Freezing one spin at a time: a lower bound for an open sawtooth chain of 6 triangles in the Hubbard model

The 13 sites have one orbital each, and the 18 bonds are 1–2–…–7, 1–8, 2–8, 2–9, 3–9, 3–10, 4–10, 4–11, 5–11, 5–12, 6–12, 6–13 and 7–13. The Hamiltonian is H = −t Σ hᵢⱼ + U Σ nᵢ↑nᵢ↓, where hᵢⱼ = Σσ (c†ᵢσ cⱼσ + h.c.) hops along a bond. Here t = 1 and U = 1, so energies are in units of t.

We bound E₀, the lowest energy of this finite lattice model with 12 electrons, from below using only 13×13 matrices.

Bounds are rounded outwards (lower ones down, upper ones up), unless marked “about”. Gaps and percentages come from the printed numbers.

The one-electron levels are −3.077, −2.629, −1.970, −1.230, −0.568, −0.140, 1 (twice), 1.255, 1.320, 1.457, 1.678 and 1.905, so 12 free electrons close a shell below a gap of 1.140. Minimizing the one-body part and the interaction separately gives about −19.23. From above, the best determinant found gives −16.4024 and a matrix-product state of bond dimension 200 gives E₀ ≤ −16.5946, a correlation energy of 0.1922.

Every multiplet has a state with six electrons of each spin. Write H = H↑ + H↓, where H↑ has the up spins' one-body terms and half of the interaction. The down electrons don't move in H↑ (a Falicov–Kimball model), so its minimum is found by freezing them on six sites, raising those by 0.5, and filling the lowest six levels. H↓ has the same minimum. There are 1,716 patterns, in 466 symmetry classes, and all were bounded in interval arithmetic in 0.03 s. These are the lowest eight and the highest two. A bond is cut if just one of its ends holds a frozen electron.

frozen on | equivalent patterns | bonds cut | moving electrons there | energy ≥
{1, 2, 3, 4, 6, 7} | 8 | 12 | 2.10 | −8.4712
{1, 2, 3, 5, 6, 7} | 4 | 12 | 2.10 | −8.4707
{1, 2, 3, 4, 5, 7} | 8 | 12 | 2.11 | −8.4639
{1, 2, 3, 4, 5, 6} | 4 | 12 | 2.15 | −8.4559
{1, 3, 4, 6, 7, 8} | 4 | 12 | 2.17 | −8.4501
{1, 2, 4, 6, 7, 8} | 4 | 10 | 2.20 | −8.4499
{1, 3, 5, 6, 7, 8} | 4 | 12 | 2.18 | −8.4496
{1, 4, 5, 6, 7, 8} | 4 | 10 | 2.18 | −8.4481
{3, 5, 9, 10, 11, 12} | 1 | 8 | 2.89 | −8.1081
{3, 4, 9, 10, 11, 12} | 2 | 6 | 2.91 | −8.1028

With {1, 2, 3, 4, 6, 7} frozen, the filled levels are −2.823, −2.344, −1.688, −1.059, −0.451 and −0.107, and the next is 1.247. No pattern cuts more than its 12 bonds. Before rounding, the filled levels add up to the table's first energy, so E₀ ≥ 2×(−8.4712) = −16.9424. That closes 87% of the distance from −19.23 to the upper bound and leaves 181% of the correlation energy.

Nothing yet makes the frozen and the moving electrons share one density, as the two spins do at Sᶻ = 0 in any multiplet. Adding Σ wᵢ(nᵢ↑ − nᵢ↓) to H↑ and subtracting it from H↓ leaves H unchanged, and keeps the halves mirror images. A moving electron now pays wᵢ and a frozen one −wᵢ. The table gives mean densities per spin and site for the pattern above, each rounded on its own, and tuned values of w, with w₁ = 0.

equivalent sites | frozen | moving | trial state | w
1, 7, 8, 13 | 1/2 | 0.41 | 0.42 | 0
2, 6 | 1 | 0.36 | 0.41 | 0.01
3, 5 | 1/2 | 0.40 | 0.44 | 0.03
4 | 1 | 0.36 | 0.44 | 0.03
9, 12 | 0 | 0.62 | 0.54 | 0.08
10, 11 | 0 | 0.62 | 0.56 | 0.1

lowest patterns now | bonds cut | filled levels' sum ≥ | Σw over the pattern | energy ≥
{1, 2, 6, 7, 10, 11} | 12 | −8.0954 | 0.22 | −8.3154
{1, 6, 7, 9, 10, 11} | 12 | −8.0235 | 0.29 | −8.3135
{1, 2, 5, 6, 10, 11} | 12 | −8.0631 | 0.25 | −8.3131
{1, 2, 5, 7, 10, 11} | 12 | −8.0730 | 0.24 | −8.3130
{1, 2, 3, 6, 10, 11} | 12 | −8.0629 | 0.25 | −8.3129
{1, 3, 5, 6, 9, 11} | 12 | −8.0620 | 0.25 | −8.3120

So E₀ ≥ 2×(−8.3154) = −16.6308, and the gap shrinks by 90%, to 19% of the correlation energy. For other U and electron numbers N the same steps give:

U | N | a lowest pattern at w = 0 | bonds cut | E₀ ≥ | with tuned w | E₀ ≤ (determinant)
−4 | 12 | {1, 7, 9, 10, 11, 12} | 12 | −34.676 | −33.979 | −31.540
0.5 | 12 | {1, 2, 3, 4, 6, 7} | 12 | −18.039 | −17.878 | −17.812
2 | 12 | {1, 2, 3, 4, 6, 7} | 12 | −15.008 | −14.494 | −13.591
4 | 12 | {1, 2, 3, 4, 5, 7} | 12 | −12.025 | −11.538 | −8.704
8 | 12 | {1, 4, 5, 6, 7, 9} | 12 | −8.640 | −8.487 | −5.245
16 | 12 | {1, 6, 7, 9, 10, 11} | 12 | −6.297 | −6.165 | −3.520
1 | 6 | {9, 10, 12} | 6 | −14.979 | −14.682 | −14.583
1 | 8 | {9, 10, 11, 12} | 8 | −17.040 | −16.681 | −16.526
1 | 10 | {1, 7, 9, 10, 11} | 10 | −17.375 | −17.253 | −17.008
1 | 14 | {1, 2, 3, 4, 5, 6, 8} | 10 | −14.465 | −14.004 | −13.603
1 | 16 | {2, 3, 4, 5, 6, 9, 10, 12} | 6 | −11.549 | −10.494 | −10.009
1 | 18 | {1, 2, 3, 4, 5, 6, 9, 10, 11} | 6 | −7.431 | −6.544 | −6.172